Exact dimer ground states of a spin-(½, ½, 1) chain with one dimer and a lone spin per cell

Each cell n ∈ ℤ has spins aₙ, bₙ and cₙ of lengths ½, ½ and 1 (ħ = 1), in that order. With Tₙ = aₙ + bₙ,

H = D + λV, D = Σₙ 0.5 Tₙ², V = Σₙ [cₙ·Tₙ₊₁ + 2 aₙ₊₁·Tₙ].

Singlets on these dimers have energy 0. Bracket the range −λ₋ ≤ λ ≤ λ₊ in which no state is lower.

Bounds are rounded outwards (lower ones down, upper ones up), but values after ≈ are rounded to the nearest. Percentages come from the printed bounds.

If C is a spin, or a sum of spins, outside a dimer of total spin T, and has length at most ℓ, then −r T²/2 ≤ C·T ≤ ℓ T²/2, with r = 1 for ℓ = ½ and ℓ + 1 otherwise, the triplet being the worst case. H ≥ 0 as long as each dimer's term in D pays for its terms in λV.

For λ > 0, the terms of V, grouped by dimer, obey (cₙ₋₁ + aₙ₊₁)·Tₙ + aₙ₊₁·Tₙ ≥ −(5/2 + 1) Tₙ²/2, so λ₊ ≥ 2/7. H is also the sum of the translates of

0.1 T₁² + 0.4 T₂² + λ[c₁·T₂ + 0.9 a₂·T₁ + 1.1 a₃·T₂],

which on a₁…a₃ first turns negative at |λ| = 0.30896 for total spin ½, 0.30896 for 3/2, 0.30896 for 5/2 and 0.6034 for 7/2 (and no sooner for any other), so λ₊ ≥ 0.308.

Any state with ⟨λV⟩ < 0 wins once |λ| > ⟨D⟩/|⟨V⟩|. Trial states that gained little or nothing are left out. As a product state that repeats every two cells, couple c₁ + a₃ (spin 3/2) with b₂ to total spin 1, pointing up, so that ⟨c₁·b₂⟩ = −5/6, ⟨b₂·a₃⟩ = −5/12, ⟨cᶻ₁⟩ = 5/6, ⟨aᶻ₃⟩ = 5/12 and ⟨bᶻ₂⟩ = −1/4; likewise c₂ + a₄ with b₃, pointing down. Per cell this has ⟨D⟩ = 41/48 and ⟨V⟩ = −85/36, so λ₊ ≤ 123/340 ≈ 0.3618. The best state of a finite run, with singlets and unpolarized lone spins elsewhere, gives λ₊ ≤ 0.3453 on c₁…b₄ (total spin 1). Matrix-product states of bond dimension χ give λ₊ ≤ 0.8881/2.6507 ≤ 0.3351 (χ = 4), 0.8143/2.4789 ≤ 0.3285 (χ = 8), 0.8048/2.4699 ≤ 0.3259 (χ = 16) and 0.7995/2.4566 ≤ 0.3255 (χ = 32). The shares printed above for a₁…a₃ are rounded, so its optimized bound below is higher. Sharing each term among its copies in a cluster, equally or optimally, gives these lower bounds on λ₊:

best cluster tried of each length | equal shares | optimized | short of 0.3255 by | time
c₁…a₃ | 0.292 | 0.292 | 10% | 0.02 s
b₁…a₃ | 0.292 | 0.292 | 10% | 0.02 s
a₁…a₃ | 0.1999 | 0.309 | 5.1% | 0.03 s
c₁…a₄ | 0.292 | 0.311 | 4.5% | 0.09 s
b₁…a₄ | 0.292 | 0.311 | 4.5% | 0.2 s
a₁…a₄ | 0.238 | 0.315 | 3.2% | 1 s
a₁…b₄ | 0.258 | 0.315 | 3.2% | 7 s

So 0.315 ≤ λ₊ ≤ 0.3255. The lower bound comes from the row a₁…a₄, and the upper from the state with χ = 32, by separate certificates that are not printed.

For λ < 0, the terms of −V, grouped by dimer, obey −(cₙ₋₁ + aₙ₊₁)·Tₙ − aₙ₊₁·Tₙ ≥ −(3/2 + 1/2) Tₙ²/2, so λ₋ ≥ 1/2.

As a product state that repeats every cell, point a₁, b₁, c₁ up. Per cell this has ⟨D⟩ = 1 and ⟨V⟩ = 2, so λ₋ ≤ 1/2. So λ₋ = 1/2 exactly.